A sum of squares for a multi-spin Ising model in a transverse field on an infinite two-leg ladder

Each site has a spin ½ with Pauli matrices X, Y, Z, and a string is a product of these. H is the sum of h over all shifts of the site numbers by multiples of 2. Enclose the ground-state energy per cell, e₀, for
  (a) h = Z₁Z₂Z₃Z₄ − 2X₁ − 2X₂
  (b) h = −2Z₁Z₂Z₃Z₄ − 3X₁ − 3X₂
  (c) h = 3Z₁Z₂Z₃Z₄ − X₁ − X₂

Bounds are rounded outwards (lower ones down, upper ones up). Unless stated otherwise, percentages come from the rounded numbers as printed.

(a) Giving each term its own lowest eigenvalue, e₀ ≥ −5. The aim is to write the energy as a constant plus squares A†A, whose means cannot be negative. H is unchanged by shifts. Average the ground state over them, and write ≃ between operators that then have equal means. In A†A, two strings with real coefficients leave a cross term only if they commute, and a relative factor i reverses that. Take
  A₁ = 5 − 5X₁ − Z₁Z₂Z₅Z₆
    A₁² = 51 − 50X₁ − 10Z₁Z₂Z₅Z₆
  A₂ = 6 + Z₁Z₂Z₃Z₄ + Z₃Z₄Z₅Z₆ − 2X₃ − 4X₄
    A₂² = 58 + 12Z₁Z₂Z₃Z₄ + 12Z₃Z₄Z₅Z₆ − 24X₃ − 48X₄ + 2Z₁Z₂Z₅Z₆ + 16X₃X₄ ≃ 58 + 24Z₁Z₂Z₃Z₄ − 24X₁ − 48X₂ + 2Z₁Z₂Z₅Z₆ + 16X₁X₂
Let W = A₁² + 5A₂², and compare it with the energy term by term:
operator | coefficient in W | in 120h
Z₁Z₂Z₃Z₄ | 5·24 = 120 | 120
X₁ | −50 + 5·(−24) = −170 | −240
X₂ | 5·(−48) = −240 | −240
Z₁Z₂Z₅Z₆ | −10 + 5·2 = 0 | 0
X₁X₂ | 5·16 = 80 | 0
1 | 51 + 5·58 = 341 | 0
So 120h ≃ W − 341 − 70X₁ − 80X₁X₂. As ⟨W⟩ ≥ 0 and no string's mean exceeds 1 in size, e₀ ≥ (−341 − 70 − 80)/120 = −491/120 ≥ −4.0917.

For an upper bound, take the state with X₁ = X₂ = 1, repeated every two sites. Only products of the fixed strings have nonzero means, so ⟨Z₁Z₂Z₃Z₄⟩ = 0. This gives ⟨h⟩ = −2 − 2 = −4.

Hence −4.0917 ≤ e₀ ≤ −4, a gap of 2.3% of the trial energy's depth below the spectrum's mean (at 0). A ring of 12 sites gives −4.063 (uncertified). Of the unrounded lower bound's slack in that ring, in shares rounded to add up, the squares in turn hold 45%, 23%, and the leftover terms 32%.

(b) Term by term, e₀ ≥ −8. Average as before. Take
  A₁ = X₂ − 9Z₃Z₄Z₅Z₆ + 4iY₃Z₄Z₅Z₆ + 4iZ₃Y₄Z₅Z₆ + 2Z₁Z₂Z₅Z₆
    A₁†A₁ = 118 − 18X₂Z₃Z₄Z₅Z₆ − 72X₃ − 72X₄ − 36Z₁Z₂Z₃Z₄ + 32X₃X₄ ≃ 118 − 18X₂Z₃Z₄Z₅Z₆ − 72X₁ − 72X₂ − 36Z₁Z₂Z₃Z₄ + 32X₁X₂
  A₂ = 3 − 3X₂ − 3Z₃Z₄Z₅Z₆ − iZ₁Y₂Z₃Z₄ + 3iY₃Z₄Z₅Z₆
    A₂†A₂ = 37 − 18X₂ − 18Z₃Z₄Z₅Z₆ + 18X₂Z₃Z₄Z₅Z₆ − 6Z₁Z₂Z₃Z₄ − 18X₃ ≃ 37 − 18X₂ − 24Z₁Z₂Z₃Z₄ + 18X₂Z₃Z₄Z₅Z₆ − 18X₁
Let W = A₁†A₁ + A₂†A₂:
operator | in W | in 30h
Z₁Z₂Z₃Z₄ | −36 − 24 = −60 | −60
X₁ | −72 − 18 = −90 | −90
X₂ | −72 − 18 = −90 | −90
X₂Z₃Z₄Z₅Z₆ | −18 + 18 = 0 | 0
X₁X₂ | 32 | 0
1 | 118 + 37 = 155 | 0
So 30h ≃ W − 155 − 32X₁X₂. Thus e₀ ≥ (−155 − 32)/30 = −187/30 ≥ −6.2334.

For an upper bound, start from the state with X₁ = X₂ = X₃ = X₄ = 1, repeated every four sites. With c = cos θ and s = sin θ, U = exp(iθG/2) has U†PU = cP + i·sPG if P anticommutes with G. Apply U, with all its repeats, in turn for
  G = Y₁Z₂Z₃Z₄, c₁ = 40/41, s₁ = 9/41
  G = Z₃Z₄Z₅Y₆, c₂ = 40/41, s₂ = 9/41
Only products of the fixed strings have nonzero means in the starting state, so ⟨Z₁Z₂Z₃Z₄⟩ = s₁c₂ = 360/1681, ⟨X₁⟩ = ⟨X₂⟩ = ⟨X₃⟩ = ⟨X₄⟩ = c₁c₂ = 1600/1681, ⟨Z₃Z₄Z₅Z₆⟩ = c₁s₂ = 360/1681. The terms of h and of its shift by 2 give e₀ ≤ [−2·(360/1681) − 3·(1600/1681) − 3·(1600/1681) − 2·(360/1681) − 3·(1600/1681) − 3·(1600/1681)]/2 ≤ −6.1392.

Hence −6.2334 ≤ e₀ ≤ −6.1392, a gap of 1.5% of the trial energy's depth below the spectrum's mean (at 0). A ring of 12 sites gives −6.168. The squares hold 55%, 45%, and the leftover terms 0%.

(c) Term by term, e₀ ≥ −5. Average as before. Take
  A₁ = 2 + 3Z₁Z₂Z₃Z₄ − X₁ − iZ₁Z₂Z₃Y₄ + Z₁Z₂Z₅Z₆
    A₁†A₁ = 16 + 12Z₁Z₂Z₃Z₄ − 4X₁ + 4Z₁Z₂Z₅Z₆ − 6X₄ + 6Z₃Z₄Z₅Z₆ + 2Y₁Z₂Z₃Y₄ ≃ 16 + 18Z₁Z₂Z₃Z₄ − 4X₁ + 4Z₁Z₂Z₅Z₆ − 6X₂ + 2Y₁Z₂Z₃Y₄
  A₂ = 5 − 4X₁ + 5iZ₁Z₂Z₃Y₄ − 4iZ₃Y₄Z₅Z₆ − 4Z₁Z₂Z₅Z₆
    A₂†A₂ = 98 − 40X₁ − 80Z₁Z₂Z₅Z₆ − 40Y₁Z₂Z₃Y₄
Let W = 20A₁†A₁ + A₂†A₂:
operator | in W | in 120h
Z₁Z₂Z₃Z₄ | 20·18 = 360 | 360
X₁ | 20·(−4) − 40 = −120 | −120
X₂ | 20·(−6) = −120 | −120
Z₁Z₂Z₅Z₆ | 20·4 − 80 = 0 | 0
Y₁Z₂Z₃Y₄ | 20·2 − 40 = 0 | 0
1 | 20·16 + 98 = 418 | 0
So 120h ≃ W − 418. As ⟨W⟩ ≥ 0, e₀ ≥ −209/60 ≥ −3.4834.

For an upper bound, take these blocks side by side (unnormalized, with Z = 1 on ↑), repeated every four sites:
  6|↑↑⟩ + |↑↓⟩ + |↓↑⟩ + 6|↓↓⟩ on sites 1 and 2, with ⟨X₁⟩ = ⟨X₂⟩ = 12/37, ⟨Z₁Z₂⟩ = 35/37
  |↑↑⟩ + 6|↑↓⟩ + 5|↓↑⟩ + |↓↓⟩ on sites 3 and 4, with ⟨X₃⟩ = ⟨X₄⟩ = 22/63, ⟨Z₃Z₄⟩ = −59/63
A term's mean is the product of its parts' means in the blocks. The terms of h and of its shift by 2 give e₀ ≤ [3·(35/37)·(−59/63) − 12/37 − 12/37 + 3·(−59/63)·(35/37) − 22/63 − 22/63]/2 = −7765/2331 ≤ −3.3311.

Hence −3.4834 ≤ e₀ ≤ −3.3311, a gap of 4.6% of the trial energy's depth below the spectrum's mean (at 0). A ring of 12 sites gives −3.352. The squares hold 31%, 69%.